Quantum Max Cut on a graph with 6 vertices and 6 edges, with weights

On 6 qubits, hᵢⱼ = (1 − SWAPᵢⱼ)/2 projects on a singlet. Bound the top eigenvalue λ of Σ w hᵢⱼ over the 6 edges:
w = 3 on 3–4
w = 2 on 1–2
w = 1 on 2–3, 2–5, 2–6, 5–6

Bounds are rounded outwards (lower ones down, upper ones up). Percentages come from the printed bounds, and the share of λ that the matching achieves is rounded down.

Any state's score bounds λ from below. A maximum cut, {1,3,5,6} | {2,4}, misses 5–6, and scores 8/2 as a product state. Singlets on the matching 1–2, 3–4, 5–6 leave 1/4 on the other edges, and score 6 + 3/4 = 6.75.

From above, a star of d edges has Σh ≤ (d+1)/2, so the positive parts of 2⟨h⟩ − 1 form a fractional matching. Its dual, yᵢ + yⱼ ≥ w with y = 3 on {3}, 2 on {2} and 1 on {6} (0 elsewhere), gives λ ≤ (9 + 6)/2 = 7.5.

Squares of Hermitian operators are nonnegative, and expand by h² = h and {hᵢⱼ, hᵢₖ} = (hᵢⱼ + hᵢₖ − hⱼₖ)/2.
  (7 − 7h₁₂ − h₂₃)² = 49 − 45.5h₁₂ − 9.5h₂₃ − 3.5h₁₃, weight 2
  (7 − h₂₃ − 7h₃₄)² = 49 − 9.5h₂₃ − 45.5h₃₄ − 3.5h₂₄, weight 3
  (3 − 2(h₂₅ + h₂₆ + h₅₆))² = 9 − 6(h₂₅ + h₂₆ + h₅₆), weight 8
The weighted sum is ≥ 0, with constant 2×49 + 3×49 + 8×9 = 317. Dropping non-edges, each coefficient of −h should reach 48w:
  1–2: 2×45.5 = 91, short by 5
  2–3: 2×9.5 + 3×9.5 = 47.5, short by 0.5
  2–5, 2–6: 8×6 = 48
  3–4: 3×45.5 = 136.5, short by 7.5
  5–6: 8×6 = 48
Since h ≤ 1, λ ≤ (317 + 13)/48 = 6.875.

Diagonalization certifies 6.79128 ≤ λ ≤ 6.79129. Measured from the lower end, the stars are 10% off and these squares 1.2%. At level k of a hierarchy, a semidefinite program finds the best sum of squares of degree-k polynomials in Paulis or swaps:
  Pauli level 1 (11 moments): λ ≤ 7.8751, 16% off
  swap level 1 (38 moments): λ ≤ 6.79129, <0.001% off
  Pauli level 2 (38 moments): λ ≤ 6.79129, <0.001% off
  swap level 2 (47 moments, 0.1 s): λ ≤ 6.79129, <0.001% off

Total spin 3 scores 0. For each lower total spin S, the top eigenvalue, and its bound from swap level 1 with ⟨hS²⟩ = S(S+1)⟨h⟩ imposed:
  S = 2, irrep [5,1], dimension 6 − 1 = 5: x/2 ≈ 3.570, where x⁴ − 15x³ + 69x² − 97x + 36 = 0; bound 3.570
  S = 1, irrep [4,2], dimension 15 − 6 = 9: 6.071; bound 6.071
  S = 0, irrep [3,3], dimension 20 − 15 = 5: x/2 ≈ 6.791, where x² − 18x + 60 = 0; bound 6.792
Only S = 0 has a bound reaching λ.

By the printed squares alone, the matching achieves 6.75/6.875 ≥ 98.1% of λ.